Choosing operators to bound an ionization energy: one O–H σ bond and two lone pairs of carbamic acid

Carbamic acid (CH₃NO₂, SMILES NC(=O)O, with its heavy atoms numbered from the left). Bond lengths in Å: O4–H7 0.97. We keep 6 electrons in 6 localized RHF/6-31G orbitals, and freeze the other 26. Filled in the mean field: 1 = σ(O4–H7), 2 = sp(O4), 3 = p(O4). Empty: 4 = σ*(O4–H7), 5 = outer p(O4), 6 = outer sp(O4). Outer orbitals lie beyond the valence shells.

Let a_p and b_p remove an up and a down electron from orbital p, and E_pq = a_p†a_q + b_p†b_q. Then H = Σ h_pq E_pq + ½ Σ (pq|rs) (E_pq E_rs − δ_qr E_ps) is defined by these rounded integrals, with h_pq = h_qp and (pq|rs) = (qp|rs) = (rs|pq). Any others are set to zero. That can drop small repulsion integrals. With that and the rounding, this H is only a model of the active space. Energies are in millihartree.
h11 = −4245, h22 = −4119, h33 = −3825, h44 = −2770, h55 = −2218, h66 = −2215, h12 = −293, h14 = −700, h16 = −44, h24 = −29, h26 = 787, h35 = 776, h46 = −60
(11|11) = 848, (11|22) = 594, (11|33) = 637, (11|44) = 707, (11|55) = 558, (11|66) = 520, (22|22) = 890, (22|33) = 693, (22|44) = 519, (22|55) = 603, (22|66) = 724, (33|33) = 731, (33|44) = 533, (33|55) = 628, (33|66) = 586, (44|44) = 675, (44|55) = 482, (44|66) = 460, (55|55) = 577, (55|66) = 535, (66|66) = 643
(12|12) = 34, (13|13) = 58, (14|14) = 179, (15|15) = 20, (16|16) = 15, (23|23) = 83, (24|24) = 35, (25|25) = 28, (26|26) = 164, (34|34) = 22, (35|35) = 141, (36|36) = 25, (45|45) = 21, (46|46) = 22, (56|56) = 53
(11|12) = 27, (11|14) = 97, (11|24) = 46, (11|26) = −132, (11|35) = −143, (11|46) = 29, (22|12) = 32, (22|14) = 167, (22|24) = −21, (22|26) = −220, (22|35) = −174, (33|12) = 26, (33|14) = 161, (33|26) = −162, (33|35) = −180, (44|24) = 40, (44|26) = −108, (44|35) = −110, (44|46) = 36, (55|12) = 21, (55|14) = 125, (55|26) = −129, (55|35) = −139, (66|12) = 25, (66|14) = 130, (66|24) = −16, (66|26) = −148, (66|35) = −127
(12|14) = 23, (12|24) = 25, (12|46) = −18, (13|23) = 38, (13|34) = 29, (13|45) = −30, (13|56) = 24, (14|26) = −80, (14|35) = −92, (15|34) = −17, (23|25) = −24, (23|34) = 15, (23|45) = −20, (23|56) = 57, (25|36) = 25, (26|35) = 111, (34|45) = −15, (45|56) = −15

Let E₁ be the lowest energy of this finite-basis H for 6 electrons with total spin 0 (sector 1), and E₂ that for 5 electrons with total spin 1/2 (sector 2), in the same orbitals. To bound E₂ − E₁ we need both energies from both sides. ⟨H⟩ is linear in the moments γ_pq = ⟨E_pq⟩ and Γ(pq|rs) = ⟨E_pq E_rs⟩ − δ_qr γ_ps, the spin-free one- and two-electron reduced density matrices (RDMs). As H is real, we can take the state to be real, with γ_pq = γ_qp and Γ(pq|rs) = Γ(rs|pq) = Γ(qp|sr). Minimizing ⟨H⟩ over all values of the moments that meet a chosen set of necessary conditions is a semidefinite program, and gives a lower bound (the variational 2-RDM method, or bootstrap).

Our operators are the excitations E_pq, the triplet excitations M_pq = √6 b_p†a_q, the singlet pairs S_pq = b_q a_p + b_p a_q, the triplet pairs T_pq = √6 a_q a_p, the hole pairs S† and T†, and c_p = √2 a_p and c†. The square roots only clear fractions. Averaging a state over all directions of its spin leaves γ and Γ unchanged, so we always do so, for trial states too. Then γ and Γ determine the averages of our operators' products. Normal ordering gives
⟨S_pq†S_rs⟩ = Γ(pr|qs) + Γ(ps|qr)
⟨T_pq†T_rs⟩ = Γ(pr|qs) − Γ(ps|qr)
For holes, add 2δ_pq w_rs + 2δ_rs w_pq − δ_ps w_rq − δ_rq w_ps to each Γ(pq|rs), where w = δ − γ.

The N-representability conditions that we impose are:
- Sum rules, two for the number of electrons and one for the total spin: in sector 1, Σ γ_pp = 6, Σ_r Γ(pq|rr) = 5γ_pq and Σ_r Γ(pr|rq) = −γ_pq, and in sector 2, Σ γ_pp = 5, Σ_r Γ(pq|rr) = 4γ_pq and Σ Γ(pq|qp) = −4.
- Box bounds: 0 ≤ γ_pp ≤ 2, 0 ≤ Γ(pp|qq) ≤ 4, and any other γ is within ±1 and Γ within ±2.
- ⟨A†A⟩ ≥ 0 for each single operator A above.
- The square O†O has ⟨O†O⟩ ≥ 0 for every real combination O of the operators in a chosen basis, so that their moment matrix ⟨A†B⟩ is positive semidefinite. It has a block for each type of operator, and the constant 1 counts as type E. Complete blocks give the P (S, T), Q (S†, T†) and G (E, M) conditions.

This H is small enough to diagonalize, so we do that first. To make a trial state for each sector, we take the main kets of its exact lowest state, and optimize and round their amplitudes. Each trial state, which we don't normalize, gives an upper bound. In its kets, pq creates the singlet pair a_p†b_q† + a_q†b_p†, pp creates a_p†b_p†, and a lone p creates a_p†.
ψ₁ = 500|11 22 33⟩ − 40|22 33 44⟩ − 25|11 33 66⟩ − 24|11 22 55⟩ − 11|11 26 35⟩ + 11|14 26 33⟩ + 11|16 22 33⟩ + 10|14 22 35⟩ − 8|11 33 44⟩ + 6|11 22 35⟩ − 6|11 22 44⟩ + 6|11 23 56⟩ + 6|11 26 33⟩ − 6|12 33 44⟩ − 5|13 22 45⟩ − 4|11 22 66⟩ − 4|11 33 55⟩ + 3|22 44 55⟩ + 3|33 44 66⟩ + 2|26 35 44⟩ − |14 26 55⟩ − |14 35 66⟩
Its energy is U₁ ≈ −14624.194, and its correlation energy, counted from its first ket, is 61. The orbitals hold 1.98, 1.99, 1.99, 0.02, 0.01 and 0.01 electrons.

ψ₂ = 200|11 22 3⟩ − 18|11 22 5⟩ + 15|14 22 3⟩ − 13|11 26 3⟩ − 12|22 44 3⟩ − 8|11 66 3⟩ − 6|11 24 3⟩ − 6|13 22 4⟩ + 6|16 22 3⟩ − 3|11 26 5⟩ + 3|14 26 3⟩ + 3|22 44 5⟩ − 2|11 33 5⟩ − 2|11 44 3⟩ + 2|11 56 2⟩ + 2|11 66 5⟩ + 2|14 22 5⟩ − 2|14 66 3⟩ − 2|22 45 1⟩ + 2|26 44 3⟩ − |14 26 5⟩
Its energy is U₂ ≈ −14082.487, and its correlation energy, counted from the determinant of its most occupied natural orbitals, is 35. The orbitals hold 1.97, 1.98, 0.99, 0.03, 0.01 and 0.02 electrons. We also solve each sector with complete blocks beforehand, and use those bounds and the exact energies to decide when to stop.

Each sector's gap is its U minus its lower bound, a gain is a rise of that bound, and the window on E₂ − E₁ is the sum of the two gaps. We use one basis for both sectors. We start with these operators in the basis:
Complete blocks: E, M, S, T
The bounds are then −14630.71 and −14106.63.

At each step we look for single operators or groups of up to three that would rule out either sector's minimizer, and shortlist them by cheap estimates that use the trial states. We try each candidate by solving both sectors again, and keep the one that narrows the window most per operator. Those that we show or work through are picked afterwards: the winner, the best for each sector alone, and a sample that favours the better ones. We give each with the lowest eigenvalue that its block would have at each sector's minimizer. It can gain only where that is negative. Choices are made before rounding, and ties or very near ties are broken arbitrarily. Gains, losses and computed bounds follow from the rounded gaps, so a very small gain or loss shows as zero. Moments, matrix entries, weights and other diagnostics are each rounded from unrounded values, so they can disagree in the last digits, or show as zero when small. Numbers are computed in floating point unless they are called proved. Proved bounds are rounded outwards, and their differences come from the printed numbers. By the minimizer we mean the optimal moments, taken near their analytic centre if they aren't unique.

The dual solution is a certificate: it writes ⟨H⟩ as the bound plus nonnegative terms, such as weighted squares. A term's slack is its value in ψ, so the slacks add up to the gap and show where the bound, or ψ, falls short. In a tight certificate, an operator's square can therefore have a large weight only if the operator nearly annihilates ψ. A certificate's split into squares isn't unique, so squares that we quote in different places can come from different splits.

Step 1. The gaps are 6.52 and 24.14. We try 19 candidates, and show 9.
Sector 1. The off-diagonal moments that lower the minimizer's energy most, relative to ψ₁, are γ35 = 0.017 (0.021 in ψ₁; coefficient 1552 in ⟨H⟩, counting every term with this moment), Γ(14|22) = −0.012 (0.003 in ψ₁; coefficient 334 in ⟨H⟩) and Γ(14|33) = −0.013 (0.003 in ψ₁; coefficient 322 in ⟨H⟩).
Sector 2. Slack in each block or other part of the certificate, leaving out any that rounds to zero: single operators 0.4, E 12.3, M 8.7, S 2.0, T 0.7.
Sector 2. Terms with most slack, taking at most one from each block: the square of E23 + 0.99 E65 + 0.61 E13 − 0.56 E45 + … with weight 88 has 8; the square of M45 − 0.76 M65 − 0.72 M13 − 0.57 M23 + … with weight 50 has 4.4.
The minimizer in sector 1 has Γ(14|14) = −0.173 (−0.159 in ψ₁; coefficient 179 in ⟨H⟩). For A = S11† and B = S44†,
⟨A†A⟩ = 4 − 4γ11 + 2Γ(11|11) = 0.022
⟨A†B⟩ = 2Γ(14|14) = −0.346, ⟨B†B⟩ = 4 − 4γ44 + 2Γ(44|44) = 3.95
So O = A + 0.1B has ⟨O†O⟩ = −0.0077, against 0.0017 in ψ₁.
add | eigenvalue in sector 1 | in sector 2 | gain in sector 1 | in sector 2
S11†, S22†, S44† | −0.022 | −0.048 | 0.73 | 1.28
S11†, S33† | 0.0051 | −0.21 | 0.00 | 2.92
S11†, S44† | −0.0079 | 0.0001 | 0.23 | 0.00
S12†, S22† | 0.0051 | −0.019 | 0.00 | 0.32
S22†, S33† | 0.0025 | −0.54 | 0.00 | 9.89
S22†, S44† | 0.0037 | −0.0046 | 0.00 | 0.20
T12†, T14† | −0.00065 | 0.036 | 0.02 | 0.00
T14†, T35† | −0.00026 | 0.060 | 0.01 | 0.00
T14†, T46† | −0.0032 | 0.055 | 0.25 | 0.00
We keep S22† and S33†. The new certificate in sector 2 has S33† in the square of S22† + 0.31 S33†, with weight 49, and its cross terms with S33† supply 60 of the coefficient 83 of Γ(23|23) in ⟨H⟩.

Step 2. The gaps are 6.52 and 14.25. We try 19 candidates, and show 9.
Sector 1. Terms with most slack: the square of S44 + 0.56 S66 + 0.45 S55 − 0.23 S14 + … with weight 82 has 1.0; the square of E26 + E11 + 0.81 E44 + 0.78 E35 + … with weight 104 has 0.8; the square of M66 + 0.84 M22 + 0.57 M55 + 0.54 M33 + … with weight 103 has 0.5.
The minimizer in sector 2 has γ33 = 1.011 (0.990 in ψ₂) and Γ(23|32) = −0.998 (−0.983 in ψ₂; coefficient 83 in ⟨H⟩). For A = S23† and B = S36†,
⟨A†A⟩ = 2 − γ22 − γ33 + Γ(22|33) + Γ(23|32) = 0
⟨A†B⟩ = −γ26 + Γ(23|36) + Γ(26|33) = 0.056, ⟨B†B⟩ = 2 − γ33 − γ66 + Γ(33|66) + Γ(36|63) = 0.98
So O = A − 0.06B has ⟨O†O⟩ = −0.0032, against 0.0054 in ψ₂.
add | eigenvalue 1 | eigenvalue 2 | gain 1 | gain 2
S11†, S12†, S35† | −0.0023 | −0.16 | 0.02 | 4.76
S11†, S44† | −0.033 | −0.11 | 1.26 | 1.94
S11†, S44†, S66† | −0.044 | −0.12 | 2.20 | 2.54
S16† | 0.0015 | −0.00014 | 0.00 | 0.01
S23†, S36† | 0.0025 | −0.0032 | 0.00 | 0.13
S23†, S36†, S56† | 0.0025 | −0.0056 | 0.00 | 0.24
S24† | 0.0025 | −0.000049 | 0.00 | 0.00
S44†, S66† | −0.019 | −0.014 | 1.11 | 0.88
S46† | 0.0025 | −0.000004 | 0.00 | 0.00
We keep S11† and S44†. To see why S11† and S44† go together, note that S11†|22 44 3⟩ = S44†|11 22 3⟩. These kets have amplitudes −12 and 200 in ψ₂, so they cancel in S11† + 0.06 S44†. Its square averages to 0.00070 in ψ₂, against 0.015 for S11† alone. The new certificate in sector 2 has S44† in the square of S22† + 0.55 S11† + 0.31 S33† + 0.07 S44†, with weight 46, and its cross terms with S44† supply 12 of the coefficient 35 of Γ(24|24) in ⟨H⟩.

Step 3. The gaps are 5.26 and 12.31. We try 17 candidates, and show 7.
The minimizer in sector 2 has Γ(13|23) = −0.079 (0.00 in ψ₂; coefficient 76 in ⟨H⟩), γ11 = 1.97, γ22 = 1.96, γ33 = 1.012, Γ(11|22) = 3.87, Γ(12|21) = −1.94 and Γ(33|33) = 0.04. For O = S12† + 0.9 S33†,
⟨O†O⟩ = [2 − γ11 − γ22 + Γ(11|22) + Γ(12|21)] + 0.81[4 − 4γ33 + 2Γ(33|33)] + 3.6Γ(13|23) = 0.00 + 0.03 − 0.28 = −0.25, against 0.032 in ψ₂.
add | eigenvalue 1 | eigenvalue 2 | gain 1 | gain 2
S12† | −0.0017 | −0.14 | 0.06 | 2.45
S16† | −0.00060 | −0.00042 | 0.04 | 0.02
S23†, S34† | 0 | −0.000086 | 0.00 | 0.00
S23†, S36†, S56† | 0 | −0.0049 | 0.00 | 0.11
S26† | −0.00056 | −0.00037 | 0.02 | 0.01
S55†, S66† | −0.023 | −0.011 | 1.59 | 0.71
S66† | −0.014 | −0.010 | 0.94 | 0.60
We keep S12†, which puts a singlet pair into σ(O4–H7) and sp(O4). Since S12† puts an electron into the nearly full sp(O4), it nearly annihilates ψ₂, and its square averages to only 0.0009 there. The new certificate in sector 2 has S12† in the square of S12† + 0.83 S22† + 0.71 S33† + 0.57 S11† + …, with weight 21, and its cross terms with S12† supply 61 of the coefficient 76 of Γ(13|23) in ⟨H⟩.

Step 4. The gaps are 5.20 and 9.86. We try 16 candidates, and show 9.
The minimizer in sector 1 has Γ(23|23) = −0.003 (0.002 in ψ₁; coefficient 83 in ⟨H⟩) and Γ(24|24) = −0.07 (−0.03 in ψ₁; coefficient 35 in ⟨H⟩). For A = S22†, B = S33†, C = S66† and D = S44†,
⟨A†A⟩ = 4 − 4γ22 + 2Γ(22|22) = 0.013
⟨A†B⟩ = 2Γ(23|23) = −0.006, ⟨B†B⟩ = 4 − 4γ33 + 2Γ(33|33) = 0.012
⟨A†C⟩ = 2Γ(26|26) = −0.238, ⟨B†C⟩ = 2Γ(36|36) = −0.07, ⟨C†C⟩ = 4 − 4γ66 + 2Γ(66|66) = 3.96
⟨A†D⟩ = 2Γ(24|24) = −0.13, ⟨B†D⟩ = 2Γ(34|34) = −0.05, ⟨C†D⟩ = 2Γ(46|46) = 0.02, ⟨D†D⟩ = 4 − 4γ44 + 2Γ(44|44) = 3.95
So O = A + 0.5B + 0.07C + 0.04D has ⟨O†O⟩ = −0.015, against 0.0065 in ψ₁.
add | eigenvalue 1 | eigenvalue 2 | gain 1 | gain 2
S14† | −0.00074 | −0.0029 | 0.04 | 0.10
S16† | −0.00065 | −0.00042 | 0.04 | 0.02
S23†, S34†, S36† | 0 | −0.0034 | 0.00 | 0.03
S23†, S36†, S56† | 0 | −0.0052 | 0.00 | 0.08
S26† | −0.00049 | −0.0011 | 0.02 | 0.04
S35† | −0.000083 | −0.021 | 0.00 | 0.88
S46† | −0.00011 | −0.00030 | 0.01 | 0.01
S55†, S66† | −0.024 | −0.011 | 1.58 | 0.66
S66† | −0.014 | −0.010 | 0.92 | 0.56
We keep S66†, which puts a singlet pair into outer sp(O4). Note that S22†|11 33 66⟩ = S66†|11 22 33⟩. These kets have amplitudes −25 and 500 in ψ₁, so they cancel in S22† + 0.05 S66†. Its square averages to 0.0013 in ψ₁, against 0.011 for S22† alone. The new certificate in sector 1 has S66† in the square of S22† + 0.52 S11† + 0.36 S33† + 0.06 S66† + …, with weight 76, and its cross terms with S66† supply 10 of the coefficient 15 of Γ(16|16) in ⟨H⟩.

Step 5. The gaps are 4.28 and 9.30. We try 11 candidates, and show 5.
Sector 1. Terms with most slack: the square of E26 + 0.92 E35 + 0.71 E11 − 0.7 + … with weight 187 has 0.6; the square of S55 + 0.77 S44 + 0.56 S66 − 0.31 S14 + … with weight 55 has 0.37.
The minimizer in sector 2 has Γ(22|22) = 1.950 (1.972 in ψ₂). For A = S22†, B = S14†, C = S44† and D = S66†,
⟨A†A⟩ = 4 − 4γ22 + 2Γ(22|22) = 0.0137
⟨A†B⟩ = 2Γ(12|42) = 0.0023, ⟨B†B⟩ = 2 − γ11 − γ44 + Γ(11|44) + Γ(14|41) = 0.0343
⟨A†C⟩ = 2Γ(24|24) = −0.115, ⟨B†C⟩ = −2γ14 + 2Γ(14|44) = −0.315, ⟨C†C⟩ = 4 − 4γ44 + 2Γ(44|44) = 3.90
⟨A†D⟩ = 2Γ(26|26) = −0.183, ⟨B†D⟩ = 2Γ(16|46) = −0.004, ⟨C†D⟩ = 2Γ(46|46) = 0.01, ⟨D†D⟩ = 4 − 4γ66 + 2Γ(66|66) = 3.94
So O = A + 0.6B + 0.08C + 0.05D has ⟨O†O⟩ = −0.0035, against 0.0054 in ψ₂.
add | eigenvalue 1 | eigenvalue 2 | gain 1 | gain 2
S14† | −0.0017 | −0.0039 | 0.08 | 0.15
S14†, S24†, S35† | −0.0027 | −0.021 | 0.12 | 1.07
S35† | −0.00037 | −0.019 | 0.02 | 0.87
S46† | −0.000065 | −0.00025 | 0.00 | 0.01
S55† | −0.010 | −0.0014 | 0.66 | 0.10
We keep S35†, which puts a singlet pair into p(O4) and outer p(O4). Note that S33†|11 22 5⟩ = −2 S35†|11 22 3⟩. These kets have amplitudes −18 and 200 in ψ₂, so they cancel in S33† − 0.18 S35†. Its square averages to 0.011 in ψ₂, against 0.039 for S33† alone. The new certificate in sector 2 has S35† in the square of S22† + 0.63 S33† + 0.54 S11† − 0.14 S35† + …, with weight 40, and its cross terms with S35† supply −23 of the coefficient −48 of Γ(23|25) in ⟨H⟩.

Step 6. The gaps are 4.26 and 8.43. We try 14 candidates, and show 7.
Sector 2. Terms with most slack: the square of E14 − 0.98 E26 − 0.64 E35 + 0.57 + … with weight 321 has 1.0; the square of M14 − 0.64 M11 − 0.34 M44 − 0.31 M21 + … with weight 101 has 0.9.
The minimizer in sector 1 has γ44 = 0.0210 (0.0188 in ψ₁). For A = T14† and B = T46†,
⟨A†A⟩ = 6 − 3γ11 − 3γ44 + Γ(11|44) − Γ(14|41) = 0.0010
⟨A†B⟩ = 3γ16 + Γ(14|46) − Γ(16|44) = 0.135, ⟨B†B⟩ = 6 − 3γ44 − 3γ66 + Γ(44|66) − Γ(46|64) = 5.91
So O = A − 0.02B has ⟨O†O⟩ = −0.0020, against 0.00063 in ψ₁.
add | eigenvalue 1 | eigenvalue 2 | gain 1 | gain 2
S14† | −0.0020 | −0.0039 | 0.09 | 0.15
S23†, S36† | 0 | −0.0037 | 0.00 | 0.15
S24† | −0.00075 | −0.0033 | 0.03 | 0.16
S46† | −0.000070 | −0.00015 | 0.00 | 0.01
S55† | −0.010 | −0.0020 | 0.64 | 0.15
T14†, T35†, T46† | −0.0026 | 0.0060 | 0.25 | 0.00
T14†, T46† | −0.0021 | 0.0060 | 0.15 | 0.00
We keep S55†, which puts a singlet pair into outer p(O4). Note that S33†|11 22 55⟩ = S55†|11 22 33⟩. These kets have amplitudes −24 and 500 in ψ₁, so they cancel in S33† + 0.048 S55†. Its square averages to 0.00089 in ψ₁, against 0.010 for S33† alone. The new certificate in sector 1 has S55† in the square of S22† + 0.7 S11† + 0.57 S33† + 0.04 S55† + …, with weight 69, and its cross terms with S55† supply 12 of the coefficient 28 of Γ(25|25) in ⟨H⟩.

With 8 operators added, the gaps are 3.62 and 8.28. We stop here, because little is left to gain in this way. Complete blocks would leave 2.960 and 7.45. This is what each of the earlier choices is now worth:
operators | loss in sector 1 if removed | in sector 2
S22†, S33† | 2.43 | 15.58
S11†, S44† | 2.01 | 3.54
S12† | 0.04 | 2.71
S66† | 1.02 | 0.59
S35† | 0.00 | 0.92

The sum-of-squares certificate for the conditions that we chose, rounded to rational numbers and verified in exact arithmetic, proves E₁ ≥ −14627.81. These are some of its main squares:
weight | operator | slack
614 | E26 + 0.34 E35 − 0.16 E14 + 0.26 + … | 0.33
470 | E14 − 0.2 E35 − 0.14 E44 − 0.1 E11 + … | 0.24
411 | E35 + 0.06 E62 − 0.05 E41 + 0.13 + … | 0.13
191 | E11 + 0.88 E44 + 0.43 E21 − 1.64 + … | 0.52
Since E26 puts an electron into the nearly full sp(O4), it nearly annihilates ψ₁, and its square averages to only 0.016 there.

The sum-of-squares certificate for the conditions that we chose, rounded to rational numbers and verified in exact arithmetic, proves E₂ ≥ −14090.77. These are some of its main squares:
weight | operator | slack
620 | E26 + 0.47 E35 − 0.2 E14 + 0.15 + … | 0.6
426 | E14 − 0.49 E11 − 0.36 E44 + 0.8 + … | 0.5
122 | M14 − 0.57 M11 − 0.28 M21 + 0.2 M24 + … | 0.8
108 | E11 + 0.88 E44 + 0.52 E21 − 1.66 + … | 0.3
Note that E26|11 26 3⟩ = 2 |11 22 3⟩. These kets have amplitudes −13 and 200 in ψ₂, so they cancel in E26 + 0.13. Its square averages to 0.011 in ψ₂, against 0.024 for E26 alone.

With the trial states, we have proved −14627.81 ≤ E₁ ≤ −14624.19 and −14090.77 ≤ E₂ ≤ −14082.48, and so 533.42 ≤ E₂ − E₁ ≤ 545.33. In particular, sector 1 is the lower. This holds for this rounded H, and is not a bound for the real molecule. Our earlier diagonalization gave E₂ − E₁ ≈ 541.37.